The Hartree–Fock weight in NaBr, from energy moments

NaBr has a bond of 2.51 Å, with z pointing from Na to Br. Ĥ is the Coulomb Hamiltonian of 8 electrons (38 more are frozen) in 9 orbitals: 10σ² 11σ² 5π⁴ of Hartree–Fock (RHF) in cc-pVTZ, and the span of their 5 most occupied MP2 natural virtuals. Its rounded integrals define a finite-basis problem, not the continuum one. Energies are in mEh, with totals counted from E(RHF) = −2734.405 Eh. The Fock levels are 10σ −882 (91% on Br), 11σ −347 (95% on Br), 5π −329 (97% on Br), 6π 634, 12σ 651 and 2δ 714. Percentages are uncertified weights of orbitals on atoms and, below, of vectors in excitations i → a of the RHF determinant (only the largest are listed).

ψ is the lowest of 1380 ¹A₁ states (in C₂v), with energy E₀. Bound w = |⟨Φ|ψ⟩|², for the RHF determinant Φ, from its Lanczos coefficients a_k (diagonal) and b_k, which encode its energy moments, and a sharp floor under the second level. Bounds are rounded outwards. Widths are taken from the printed bounds; other table entries, intermediate steps and diagnostics use unrounded values.

As exceptions, (V/D)², the share of the variance and the share of the slack come from the printed numbers.

The second ¹A₁ level (96% 5π → 6π), rounded down, is β = 543. A verified Cholesky factorization of Ĥ − β plus a rank-one term proves that only ψ lies below it (this step needs the whole matrix, and is not timed below). So w is Φ's whole weight below 543. These are the heaviest excitations in ψ, each with the norm V and mean energy D of its part of ĤΦ, and the first-order weight (V/D)² (all uncertified):
excitation | coupling V | energy D | (V/D)² | weight in ψ
5π² → 2δ² | 199 | 1672 | 0.014 | 0.011
11σ 5π → 6π 2δ | 180 | 1547 | 0.014 | 0.0094
11σ 5π → 6π 12σ | 177 | 1562 | 0.013 | 0.0082
5π² → 6π² | 139 | 1453 | 0.0092 | 0.0067
11σ² → 6π² | 96 | 1343 | 0.0051 | 0.0033

Their V² make up 82% of the variance, b₁² = 401.96². With a₁ = 0, Cantelli's inequality gives w ≥ 543²/(543² + 401.96²) > 0.645. Next, a₂ = 1865.94, so the Ritz values are 932.97 ∓ √(932.97² + 401.96²) = −82.91 and 1948.85. As E₀ is below the first, averaging (Ĥ − 1948.85)² in Φ gives w ≤ (401.96² + 1948.85²)/2031.76² ≈ 0.960 (Gauss). For the other side, the pivots of the Lanczos matrix minus β start from d₁ = −543, with d₂ = 1865.94 − 543 + 401.96²/543 = 1620.5. Closing the chain with a* = β + b₂²/d₂ = 543 + 574.02²/1620.5 = 746.3 makes β an eigenvalue, with the levels −102.3, 543 and 2171.5 (Gauss–Radau) and the lowest eigenvector (1, −0.2544, 0.1721). No spectrum with these moments has less weight below β (Chebyshev–Markov–Stieltjes), so w ≥ 1/(1 + 0.2544² + 0.1721²) ≈ 0.913.

Repeating this for 6 steps (5 ms to find a_k and b_k), the lowest levels also enclose E₀ (Lehmann, Ritz). The last column uses the uncertified w = 0.95296:
k | a_k | b_k | d_k | a* | E₀ ≥ | E₀ ≤ | w ≥ | w ≤ | width/(1 − w)
1 | 0 | 402 | −543 | 245 | −297.6 | 0 | 0.645 | 1 | 7.5
2 | 1866 | 574 | 1620 | 746 | −102.3 | −82.9 | 0.913 | 0.960 | 1.0
3 | 3224 | 829 | 2478 | 820 | −88.6 | −87.1 | 0.9497 | 0.9538 | 0.087
4 | 3251 | 1504 | 2431 | 1474 | −87.73 | −87.46 | 0.95229 | 0.95324 | 0.020
5 | 3345 | 1342 | 1870 | 1505 | −87.601 | −87.543 | 0.95276 | 0.95302 | 0.0055
6 | 4153 | 1395 | 2648 | 1278 | −87.5683 | −87.5584 | 0.952916 | 0.952968 | 0.0011

At k = 3, 80% of the slack is in the lower bound, whose spectrum puts 0.0068 at 543. The true second level has no weight, and the heaviest excited levels have 0.0027 at 1613 (33% 11σ 5π → 6π 12σ), 0.029 at 1751 (34% 5π² → 2δ²) and 0.0039 at 1761 (18% 10σ 5π → 6π 12σ), uncertified. Lowering β to 228 or 39 would leave w ≥ 0.941 or 0.894. Knowing E₀ = −87.56 would give Eckart's w ≥ 543/630.56 ≈ 0.861, and Gordon's w ≤ 1/(1 + (87.56/401.96)²) ≈ 0.955, and then [0.9478, 0.9532] at k = 2, [0.95258, 0.95301] at k = 3 and [0.952870, 0.952963] at k = 4.

Varying Na–Br, with new orbitals each time:
Na–Br | b₁ | a₂ | b₂ | β | w ≥ (Cantelli) | w at k = 2 | w later | heaviest excitation
2.20 Å | 406 | 1888 | 579 | 548 | 0.645 | [0.914, 0.960] | [0.9499, 0.9540] at k = 3 | 1.1% 5π² → 2δ²
2.51 Å | 402 | 1866 | 574 | 543 | 0.645 | [0.913, 0.960] | [0.9497, 0.9538] at k = 3 | 1.1% 5π² → 2δ²
2.90 Å | 396 | 1844 | 571 | 527 | 0.639 | [0.912, 0.960] | [0.9495, 0.9541] at k = 3 | 1.1% 5π² → 2δ²
3.40 Å | 389 | 1836 | 570 | 491 | 0.614 | [0.909, 0.961] | [0.9527, 0.9542] at k = 4 | 1.1% 5π² → 2δ²
4.00 Å | 386 | 1847 | 569 | 482 | 0.609 | [0.910, 0.962] | [0.9538, 0.9554] at k = 4 | 1.1% 5π² → 2δ²